Two-electron density-matrix bounds for H₂SiPH, (8e, 8o)

The model geometry is planar Cs, with these bond lengths in Å: Si–P 2.07; Si–H1 1.49; Si–H2 1.49; P–H3 1.43. Angles: H1–Si–P 122°, H2–Si–P 127°, H3–P–Si 91°. Dihedral: H1–Si–P–H3 180°. H is the Coulomb Hamiltonian of 8 electrons in the 8 natural orbitals of a ¹A′ CASSCF/cc-pVDZ solution, with 12 inner orbitals (10 a′, 2 a″) kept full. This finite model is defined by its integrals in double precision, and its lower bounds say nothing about the continuum.

Orbitals (Cs labels; main atomic weights):
1 (a′): σ(Si–H); Si 3s 47%, H1 1s 22%
2 (a′): σ(Si–H); H1/H2 1s 59%, Si 3p 39%
3 (a′): σ(Si–P); P 3p 52%, Si 3p 32%
4 (a″): π(Si–P); P 3p 59%, Si 3p 40%
5 (a″): π*(Si–P); Si 3p 59%, P 3p 40%
6 (a′): σ*(Si–P, Si–H); Si 3s 45%, P 3p 22%, H2 1s 17%
7 (a′): σ*(Si–H1); Si 3p 51%, H1 1s 31%
8 (a′): σ*(Si–H2); Si 3p 51%, H2 1s 28%

The determinant Φ with occupations |22220000⟩ lies at −631.3717 hartree. E is H's lowest singlet eigenvalue, in millihartree (mEh) from there, and −E will be called the correlation energy. How closely does each positivity condition bound E, and what does it forbid?

Energy bounds are rounded outwards (lower ones down, upper ones up). The gaps and percentages that follow come from the printed numbers, and are rounded down where marked ≥.

⟨H⟩ is linear in the one- and two-electron density matrices (the moments), so its minimum under conditions that every state obeys is a lower bound, here certified in interval arithmetic. The minimizing moments are called the optimum. With annihilators a, occupations n = a†a and their total N, ⟨B†B⟩ ≥ 0 for any linear combination B of monomials aa (D), a†a† (Q) or a†a (G). For aaa (T1) or a†aa (T2), the three-electron terms cancel in ⟨B†B + BB†⟩ ≥ 0. The moments are spin-invariant, and obey the sum rules ⟨X(N − 8)⟩ = ⟨XS_z⟩ = 0 for X = 1 or a†a. So the 8 electrons form 10 singlet and 18 triplet pairs, as do the 8 holes. The 616 distinct moments fill blocks of these sizes.
operators | A′ | A″
D, Q, spin 0 | 24 | 12
D, Q, spin 1 | 16 | 12
G, spin 0 | 40 | 24
G, spin 1 | 40 | 24
T1, spin 1/2 | 94 | 74
T1, spin 3/2 | 26 | 30
T2, spin 1/2 | 288 | 224
T2, spin 3/2 | 120 | 104

H couples Φ by V = 89 mEh to a function with occupations |22202000⟩ that lies Δ = 386 above it, so those two alone reach about Δ/2 − √(V² + Δ²/4) = −20. Full CI (924 ¹A′ functions) gives a state Ψ with the leading weights |22220000⟩ 0.921, |22202000⟩ 0.033, |22111100⟩ 0.0093, |11220101⟩ 0.0028, |12211100⟩ 0.0027, |22020200⟩ 0.0025 and occupations 1.981, 1.974, 1.971, 1.912, 0.089, 0.039, 0.018, 0.016. Ψ proves E ≤ −71.204 and is numerically exact, so a lower bound's gap to that is its own slack. Among cheaper upper bounds, CISD (87 functions) gives −67.3, CISDT (299 functions) gives −67.7 and CISDTQ (625 functions) gives −71.131.

In the ladder, Pauli caps each spin orbital at one electron. An eigenvalue is the least value of a condition's mean square over B with coefficients of norm 1, and the last column has those below −10⁻⁵ of the next two conditions, at each optimum.
conditions | E ≥ | gap | gap over −E | seconds | eigenvalues
D | −2678 | 2606.796 | 3661% | 0.3 | Q −3.0, G −12
D+Pauli | −2068 | 1996.796 | 2804% | 0.3 | Q −1.0, G −5.9
DQ | −221.8 | 150.596 | 211% | 0.3 | G −0.75, T1 −0.19
DG | −86.11 | 14.906 | 21% | 0.5 | Q −0.039, T1 −0.037
DQG | −82.89 | 11.686 | 16% | 0.5 | T1 −0.0085, T2 −0.014
DQG+T1 | −74.33 | 3.126 | 4.4% | 1.4 | T2 −0.0036
DQG+T2 | −71.440 | 0.236 | 0.33% | 7.8 | –
DQG+T1+T2 | −71.440 | 0.236 | 0.33% | 8.7 | –

D alone lets orbital 1 [σ(Si–H)] hold 3.79 electrons, and Pauli closes 23% of the D gap.

The D+Pauli optimum violates Q, for example on orbitals 1 [σ(Si–H)] and 3 [σ(Si–P)]. For B = a†₁↑a†₃↑, B†B = (1−n₁↑)(1−n₃↑) = 1 − n₁↑ − n₃↑ + n₁↑n₃↑ has the rounded mean 0.000 in Ψ, but −0.922 in that optimum. In all, Q closes 92% of the D+Pauli gap. Imposing this inequality alone gives E ≥ −2056, or 0.6% of the gain from Q. All of Q on these 2 orbitals gives E ≥ −1828, or 13% of that gain.

The DQ optimum violates G, for example on orbitals 3 [σ(Si–P)], 4 [π(Si–P)], 5 [π*(Si–P)] and 7 [σ*(Si–H1)]. Take B₁ = a†₅↑a₄↑, B₂ = a†₄↓a₅↓ and B₃ = a†₃↑a₇↑.
rounded mean of | Ψ | DQ
B₁†B₁ = n₄↑(1−n₅↑) = n₄↑ − n₄↑n₅↑ | 0.953 | 0.907
B₂†B₂ = (1−n₄↓)n₅↓ = n₅↓ − n₄↓n₅↓ | 0.042 | 0.085
B₃†B₃ = (1−n₃↑)n₇↑ = n₇↑ − n₃↑n₇↑ | 0.003 | 0.032
B₁†B₂ = a†₄↑a₅↑a†₄↓a₅↓ = a†₄↑a†₄↓a₅↓a₅↑ | −0.181 | −0.294
B₁†B₃ = a†₄↑a₅↑a†₃↑a₇↑ = −a†₃↑a†₄↑a₇↑a₅↑ | −0.016 | −0.144
B₂†B₃ = a†₅↓a₄↓a†₃↑a₇↑ = −a†₃↑a†₅↓a₇↑a₄↓ | 0.004 | −0.004
For B = B₁ + 2B₂ + 2B₃, the last column gives ⟨B†B⟩ = 0.907 + 4×0.085 + 4×0.032 − 4×0.294 − 4×0.144 − 8×0.004 = −0.409, against 0.377 in Ψ. In all, G closes 92% of the DQ gap. Imposing this 3×3 block alone gives E ≥ −218.7, or 2.2% of the gain from G. All of G on these 4 orbitals gives E ≥ −213.0, or 6.3% of that gain.

The DG optimum violates Q, for example on orbitals 2 [σ(Si–H)], 4 [π(Si–P)] and 5 [π*(Si–P)]. Take B₁ = a†₅↑a†₅↓, B₂ = a†₄↑a†₄↓ and B₃ = a†₂↑a†₂↓.
rounded mean of | Ψ | DG
B₁†B₁ = (1−n₅↑)(1−n₅↓) = 1 − n₅↑ − n₅↓ + n₅↑n₅↓ | 0.947 | 0.947
B₂†B₂ = (1−n₄↑)(1−n₄↓) = 1 − n₄↑ − n₄↓ + n₄↑n₄↓ | 0.036 | 0.039
B₃†B₃ = (1−n₂↑)(1−n₂↓) = 1 − n₂↑ − n₂↓ + n₂↑n₂↓ | 0.008 | 0.009
B₁†B₂ = a₅↓a₅↑a†₄↑a†₄↓ = a†₄↑a†₄↓a₅↓a₅↑ | −0.181 | −0.189
B₁†B₃ = a₅↓a₅↑a†₂↑a†₂↓ = a†₂↑a†₂↓a₅↓a₅↑ | −0.003 | −0.041
B₂†B₃ = a₄↓a₄↑a†₂↑a†₂↓ = a†₂↑a†₂↓a₄↓a₄↑ | 0.001 | −0.015
For B = B₁ + 3B₂ + 3B₃, the last column gives ⟨B†B⟩ = 0.947 + 9×0.039 + 9×0.009 − 6×0.189 − 6×0.041 − 18×0.015 = −0.271, against 0.257 in Ψ. In all, Q closes 22% of the DG gap. Imposing this 3×3 block alone gives E ≥ −86.06, or 1.6% of the gain from Q. All of Q on these 3 orbitals gives E ≥ −86.05, or 1.9% of that gain.

The DQG optimum violates T1, for example on orbitals 1 [σ(Si–H)], 4 [π(Si–P)] and 5 [π*(Si–P)]. Take B₁ = a₅↑a₁↓a₁↑ and B₂ = a₅↑a₄↓a₄↑ (braces are anticommutators).
rounded mean of | Ψ | DQG
{B₁†, B₁} = n₁↑n₁↓n₅↑ + (1−n₁↑)(1−n₁↓)(1−n₅↑) = 1 − n₁↑ − n₁↓ − n₅↑ + n₁↑n₁↓ + n₁↑n₅↑ + n₁↓n₅↑ | 0.044 | 0.042
{B₂†, B₂} = n₄↑n₄↓n₅↑ + (1−n₄↑)(1−n₄↓)(1−n₅↑) | 0.002 | −0.001
{B₁†, B₂} = [n₅↑ + (1−n₅↑)]a†₁↑a†₁↓a₄↓a₄↑ = a†₁↑a†₁↓a₄↓a₄↑ | 0.005 | 0.012
The last column's −0.001 for B₂ is already impossible, and the cross term makes it worse. For B = B₁ − 3B₂, ⟨B†B + BB†⟩ = 0.042 − 9×0.001 − 6×0.012 = −0.039, against 0.032 in Ψ. In all, T1 closes 73% of the DQG gap. Imposing this 2×2 block alone gives E ≥ −82.74, or 1.8% of the gain from T1. All of T1 on these 3 orbitals gives E ≥ −82.67, or 2.6% of that gain.

The DQG optimum violates T2, for example on orbitals 1 [σ(Si–H)], 4 [π(Si–P)] and 7 [σ*(Si–H1)]. Take B₁ = a†₁↓a₇↓a₄↑ and B₂ = a†₄↓a₇↓a₁↑.
rounded mean of | Ψ | DQG
{B₁†, B₁} = (1−n₁↓)n₄↑n₇↓ + n₁↓(1−n₄↑)(1−n₇↓) = n₁↓ − n₁↓n₄↑ − n₁↓n₇↓ + n₄↑n₇↓ | 0.0432 | 0.0476
{B₂†, B₂} = n₁↑(1−n₄↓)n₇↓ + (1−n₁↑)n₄↓(1−n₇↓) | 0.0060 | −0.0001
{B₁†, B₂} = −[n₇↓ + (1−n₇↓)]a†₄↑a†₄↓a₁↓a₁↑ = −a†₄↑a†₄↓a₁↓a₁↑ | −0.0045 | −0.0122
The last column's −0.0001 for B₂ is already impossible, and the cross term makes it worse. For B = B₁ + 3B₂, ⟨B†B + BB†⟩ = 0.0476 − 9×0.0001 − 6×0.0122 = −0.0265, against 0.0702 in Ψ. In all, T2 closes 98% of the DQG gap. Imposing this 2×2 block alone gives E ≥ −82.84, or 0.4% of the gain from T2. All of T2 on these 3 orbitals gives E ≥ −82.80, or 0.8% of that gain.

The DQG+T1 optimum violates T2, for example on orbitals 1, 2 [σ(Si–H)], 3 [σ(Si–P)], 4 [π(Si–P)] and 5 [π*(Si–P)]. Take B₁ = a†₅↓a₅↑a₃↑, B₂ = a†₄↓a₄↑a₃↑, B₃ = a†₁↓a₃↑a₁↑ and B₄ = a†₂↓a₃↑a₂↑.
rounded mean of | Ψ | DQG+T1
{B₁†, B₁} = n₃↑n₅↑(1−n₅↓) + (1−n₃↑)(1−n₅↑)n₅↓ = n₅↓ + n₃↑n₅↑ − n₃↑n₅↓ − n₅↑n₅↓ | 0.01071 | 0.01151
{B₂†, B₂} = n₃↑n₄↑(1−n₄↓) + (1−n₃↑)(1−n₄↑)n₄↓ | 0.00507 | 0.00514
{B₃†, B₃} = n₁↑(1−n₁↓)n₃↑ + (1−n₁↑)n₁↓(1−n₃↑) | 0.00500 | 0.00419
{B₄†, B₄} = n₂↑(1−n₂↓)n₃↑ + (1−n₂↑)n₂↓(1−n₃↑) | 0.00375 | 0.00380
{B₁†, B₂} = [n₃↑ + (1−n₃↑)]a†₄↓a†₅↑a₅↓a₄↑ = a†₄↓a†₅↑a₅↓a₄↑ | −0.00538 | −0.00547
{B₁†, B₃} = −[n₃↑ + (1−n₃↑)]a†₁↓a†₅↑a₅↓a₁↑ = −a†₁↓a†₅↑a₅↓a₁↑ | 0.00016 | −0.00004
{B₁†, B₄} = −[n₃↑ + (1−n₃↑)]a†₂↓a†₅↑a₅↓a₂↑ = −a†₂↓a†₅↑a₅↓a₂↑ | 0.00007 | 0.00034
{B₂†, B₃} = −[n₃↑ + (1−n₃↑)]a†₁↓a†₄↑a₄↓a₁↑ = −a†₁↓a†₄↑a₄↓a₁↑ | 0.00135 | 0.00140
{B₂†, B₄} = −[n₃↑ + (1−n₃↑)]a†₂↓a†₄↑a₄↓a₂↑ = −a†₂↓a†₄↑a₄↓a₂↑ | 0.00024 | 0.00084
{B₃†, B₄} = [n₃↑ + (1−n₃↑)]a†₁↑a†₂↓a₂↑a₁↓ = a†₁↑a†₂↓a₂↑a₁↓ | −0.00333 | −0.00302
For B = B₁ + 2B₂ − 2B₃ − 2B₄, the last column gives ⟨B†B + BB†⟩ = 0.01151 + 4×0.00514 + 4×0.00419 + 4×0.00380 − 4×0.00547 + 4×0.00004 − 4×0.00034 − 8×0.00140 − 8×0.00084 − 8×0.00302 = −0.00113, against 0.00419 in Ψ. In all, T2 closes 92% of the DQG+T1 gap. Imposing this 4×4 block alone gains next to nothing. All of T2 on these 5 orbitals gains next to nothing.

The optima's moments, here and above, are uncertified. In this selection, n with no arrow counts both spins, and S is an orbital's spin.
rounded mean of | Ψ | DQG+T1+T2 | DQG+T1 | DQG | DQ
n₁ | 1.981 | 1.981 | 1.980 | 1.972 | 1.921
n₂ | 1.974 | 1.974 | 1.971 | 1.971 | 1.925
n₃ | 1.971 | 1.970 | 1.967 | 1.967 | 1.832
n₄ | 1.912 | 1.912 | 1.908 | 1.902 | 1.830
n₅ | 0.089 | 0.089 | 0.096 | 0.100 | 0.186
n₆ | 0.039 | 0.040 | 0.043 | 0.043 | 0.162
n₇ | 0.018 | 0.018 | 0.019 | 0.024 | 0.076
n₈ | 0.016 | 0.016 | 0.017 | 0.021 | 0.068
a†₅↑a†₅↓a₄↓a₄↑ | −0.181 | −0.181 | −0.185 | −0.186 | −0.294
a†₆↑a†₆↓a₃↓a₃↑ | −0.052 | −0.053 | −0.056 | −0.057 | −0.185
a†₆↑a†₆↓a₂↓a₂↑ | −0.050 | −0.050 | −0.054 | −0.051 | −0.085
S₄·S₅ | −0.008 | −0.008 | −0.008 | −0.007 | −0.001
S₅·S₆ | −0.006 | −0.006 | −0.006 | −0.006 | −0.015

So −71.440 ≤ E ≤ −71.204. CISD provably holds at least 67.3/82.89 ≥ 81.1% of the correlation energy by DQG, and 67.3/71.440 ≥ 94.2% by DQG+T1+T2.